Is there a complete gap above band 1 of an orthorhombic lattice with space group P222?

An atom in the infinite continuum has H = −∇² + V with

V = 0.8 cos x + cos y − cos z + 1.5 sin x sin y sin z.

The coordinates are the phases bᵢ·r of the cell's reciprocal basis, so ∇² = ∂x² + 1.5∂y² + 2∂z², with energies in units of ħ²b₁²/2m. Reciprocal vectors G = (h, j, l) have integer entries, and |G|² = h² + 1.5j² + 2l². Bound Δ = min E₂(k) − max E₁(k), over the whole Brillouin zone of the primitive cell.

Bounds are rounded outwards (lower ones down, upper ones up), and squared distances are rounded up. Percentages and bounds on Δ come from the printed numbers, unless marked “before rounding” or “by slope”.

Term by term V ≥ −(0.8×1 + 1×1 + 1×1 + 1.5×1) = −4.3, and subdividing the cell proves V ≥ v = −2.81. Treated as separate oscillators (uncertified), the wells give Δ ≈ 1.3.

well at (in units of π) | per primitive cell | V | curvatures κ | quanta √(2κ) | lowest level
(1, 1, 0) | 1 | −2.80 | 0.800, 1.50, 2.00 | 1.26, 1.73, 2.00 | −0.31

Symmetry and time reversal leave 1/8 of the zone, a polyhedron with corners Γ = (0, 0, 0), X = (1/2, 0, 0), Y = (0, 1/2, 0), Z = (0, 0, 1/2), S = (1/2, 1/2, 0), U = (1/2, 0, 1/2), T = (0, 1/2, 1/2) and R = (1/2, 1/2, 1/2), where |k|² ≤ 9/8. Plane waves up to a cutoff give upper bounds. On the rest H(k) ≥ d(G) = (|G| − |k|max)² − 2.81. If every d exceeds 0.5, subtracting Σ V|G⟩⟨G|V/(d − 0.5) over them (Schur) gives a lower matrix, whose levels below 0.5 are lower bounds at every k. Where a coarse search puts the edges, the two matrices give:

G² up to | waves | least d | E₁ at R | E₂ at X
4.5 | 29 | (√5.5 − 1.06)² − 2.81 ≈ −1.2 | ≤ −0.403, no lower bound | ≤ 0.014, no lower bound
9 | 71 | (√9.5 − 1.06)² − 2.81 ≈ 1.3 | [−0.612, −0.479] | [−0.060, −0.020]
15.5 | 149 | (√16 − 1.06)² − 2.81 ≈ 5.8 | [−0.5039, −0.5021] | [−0.02596, −0.02561]
23.5 | 273 | (√24 − 1.06)² − 2.81 ≈ 11.9 | [−0.503152, −0.503085] | [−0.025763, −0.025753]

With 273 waves, the symmetry points and corners (not all listed) show that Δ ≤ −0.025 + 0.504 = 0.479:

k | levels for V = 0 | E₁ | E₂
Γ | 0, 1 (×2) | [−0.814, −0.813] | [0.339, 0.340]
X | 1/4 (×2) | [−0.767, −0.766] | [−0.026, −0.025]
Y | 3/8 (×2) | [−0.722, −0.721] | [0.216, 0.217]
Z | 1/2 (×2) | [−0.642, −0.641] | [0.306, 0.307]
S | 5/8 (×4) | [−0.675, −0.674] | [0.064, 0.065]
R | 9/8 (×8) | [−0.504, −0.503] | [0.226, 0.227]

In between, use that H(k) − |k|² is affine in k. Cut the domain into six cells and freeze the lowest state of each centre. Its energy is at least E₁ and convex in k, so the corners prove E₁ ≤ −0.120:

corners | top Ritz value there
Γ, Z, T, R | −0.493, −0.510, −0.368, −0.196
Γ, Z, U, R | −0.507, −0.524, −0.450, −0.174
Γ, Y, T, R | −0.535, −0.607, −0.346, −0.173
Γ, Y, S, R | −0.553, −0.625, −0.551, −0.146
Γ, X, U, R | −0.595, −0.663, −0.402, −0.125
Γ, X, S, R | −0.600, −0.667, −0.525, −0.120

For E₂, cut the domain afresh, and in each cell add to the lower matrix a large multiple of the projector on the centre's lowest state. That has rank one, so the least eigenvalue μ is still at most E₂. For any point c, μ − |k − c|² is concave in k, so its least value at the corners bounds the whole cell. With rounded entries this gives E₂ ≥ −0.204:

corners | μ there | c | squared distance to c | least difference
Γ, Z, T, R | 0.327, 0.247, 0.226, 0.061 | (0.31, 0.31, 0.31) | 0.433, 0.313, 0.223, 0.163 | −0.106
Γ, Z, U, R | 0.289, 0.242, 0.060, 0.088 | (0.33, 0.23, 0.33) | 0.407, 0.247, 0.167, 0.197 | −0.118
Γ, Y, T, R | 0.325, 0.179, 0.210, 0.054 | (0.29, 0.35, 0.29) | 0.437, 0.287, 0.207, 0.167 | −0.113
Γ, Y, S, R | 0.284, 0.175, −0.013, 0.076 | (0.37, 0.37, 0.21) | 0.431, 0.251, 0.131, 0.211 | −0.147
Γ, X, U, R | 0.220, −0.049, 0.097, 0.106 | (0.5, 0.21, 0.21) | 0.405, 0.155, 0.235, 0.295 | −0.204
Γ, X, S, R | 0.217, −0.049, 0.029, 0.102 | (0.5, 0.21, 0.21) | 0.405, 0.155, 0.215, 0.295 | −0.204

Conversely, E₁ ≥ −0.503152 at R and E₂ ≤ −0.025753 at X, so Δ ≤ 0.477399. The slack is the distance to that, as a share of its size. Now bisect the worst cell repeatedly, each half keeping its parent's bound if that is better. Here the corner values and distances aren't rounded. For comparison, the last column uses only that √(E + 2.81) has slope at most 1 in k, with at least as many cells.

cells | max E₁ ≤ | min E₂ ≥ | Δ ≥ | slack | time | Δ ≥, by slope
6 + 6 | −0.120 | −0.198 | −0.078 | 116% | 1.2 s | −3.273
8 + 8 | −0.146 | −0.161 | −0.015 | 103% | 1.9 s | −3.024
40 + 40 | −0.398 | −0.049 | 0.349 | 27% | 11 s | −1.327
200 + 200 | −0.50216 | −0.02577 | 0.47639 | 0.21% | 52 s | −0.488

So 0.47639 ≤ Δ ≤ 0.477399, and the gap is complete. Before rounding, the cutoff's uncertainty in the two levels behind the upper bound makes up 7.5% of this interval. Discarding the cells whose bounds rule them out puts the minimum within 0.0096 of X, up to symmetry. The oscillator estimate is about 2.7 times the gap.

The same proof at other depths gives:

V scaled by | max E₁ | min E₂ | Δ
0.25 | [0.755, 0.756] | [0.304, 0.305] | [−0.452, −0.450]
0.5 | [0.357, 0.358] | [0.267, 0.270] | [−0.091, −0.087]
0.75 | [−0.064, −0.062] | [0.153, 0.156] | [0.215, 0.220]
1 | [−0.503152, −0.50216] | [−0.02577, −0.025753] | [0.47639, 0.477399]

The gap opens between 0.5 and 0.75 times this depth.